Glauber dynamics of a lattice gas on the cubic lattice

Every site of the cubic lattice (each site has 6 neighbours) has a particle (●) or none (○). A configuration's weight has a factor 1/2 per bond with both ends occupied and 3 per particle. At rate 1 each site is redrawn given the rest. Bound the generator's least nonzero decay rate Δ, for all large periodic systems whose sides are multiples of 6 cells.

All bounds and ranges are rounded outwards (lower limits down, upper ones up). The percentage width comes from the printed bounds.

Dobrushin's bound. A one-site difference between two coupled copies heals at rate 1. It spreads to a neighbour no faster than its influence, the total variation by which it changes that neighbour's law. So Δ ≥ 1 − Σ influence. Throughout, outside neighbours are treated as independent, even if shared or adjacent, which only adds cases. A site's law, as one neighbour (the partner) changes, with one row for each value of its odds:
other neighbours | odds ●:○ without the partner | P(●) if the partner is ●, ○ | influence
●●●●● | 3:32 | 3/67, 3/35 | 96/2345
●●●●○ | 3:16 | 3/35, 3/19 | 48/665
●●●○○ | 3:8 | 3/19, 3/11 | 24/209
●●○○○ | 3:4 | 3/11, 3/7 | 12/77
●○○○○ | 3:2 | 3/7, 3/5 | 6/35
○○○○○ | 3:1 | 3/5, 3/4 | 3/20
Here 1 − (6·6/35) is −1/35, so it fails.

Pairs. Minus the generator is a sum H of projectors hₓ = 1 − (conditional average over site x), which commute unless adjacent, so H² ≥ H + Σ{h,h′} over bonds. Also {h,h′} ≥ −c(h + h′), with c the two sites' maximal correlation given the rest. The largest distinct values:
their odds without each other | joint weights | c²
3:2, 3:2 | [[9,12], [12,8]] | 72²/(21·20·21·20) = 36/1225
So the largest c equals the largest influence, and this gains nothing on Dobrushin.

The coefficient of h may depend on the other sites, which h leaves alone. An exact check shows {h,h′} + ah + a′h′ ≥ 0 with these a, listed by the site's odds without its partner, for partner ●, ○:
3:32 → 0.152, 0.036; 3:16 → 0.175, 0.062; 3:8 → 0.197, 0.098; 3:4 → 0.206, 0.133; 3:2 → 0.19, 0.152; 3:1 → 0.15, 0.152
Over its bonds, a site's a add up to 6·0.152 = 0.912 amid ●●●●●●; 0.036 + 5·0.175 = 0.911 amid ●●●●●○; 2·0.062 + 4·0.197 = 0.912 amid ●●●●○○; 3·0.098 + 3·0.206 = 0.912 amid ●●●○○○; 4·0.133 + 2·0.19 = 0.912 amid ●●○○○○; 5·0.152 + 0.15 = 0.91 amid ●○○○○○; 6·0.152 = 0.912 amid ○○○○○○. The largest possible sum is 0.912, so Δ ≥ 0.088.

Clusters. A semidefinite program shares the products in H² among the bonds and the connected sets of k sites, so that each set's Σb{h,h′} + Σah is ≥ 0 for every boundary. Then Δ ≥ 1 − Σa, summed over the sets that contain a site.
k | shapes | boundary cases | Δ ≥ (each a constant) | Δ ≥ (each a depends on the neighbours) | unknowns in the latter | seconds
2 | 1 | 21 | fails (≈ −0.029) | 0.0918 | 12 | 0.03
3 | 1 | 126 | fails (≈ −0.0037) | 0.109 | 41 | 0.2
4 | 3 | 830 | 0.0136 | 0.117 | 95 | 9
Without the positive products of non-neighbours, k = 4 gives 0.109.

Upper bound. Δ ≤ ⟨H²⟩/⟨H⟩ for any test function. Take Σεₓuₓ, with u = 1, 0 on ●, ○ and ε alternating in sign. With dₓ = hₓuₓ, the ratio is 1 + 2Σ_bonds Re(ε*ε′)⟨dd′⟩/Σ_sites |ε|²⟨d²⟩. Each average lies between its extremes over all boundary conditions of a surrounding patch:
patch | ⟨d²⟩ | ⟨dd′⟩ | Δ ≤
12 sites (0.03 s) | 0.123 to 0.228 | 0.0167 to 0.0367 | 0.561
14 sites (0.04 s) | 0.126 to 0.227 | 0.0171 to 0.0363 | 0.549
20 sites (1 s) | 0.133 to 0.221 | 0.0182 to 0.0351 | 0.506
Per cell, the last is 1 + (−6·0.0182)/(0.221). So 0.117 ≤ Δ ≤ 0.506, a width of 77% of the upper bound.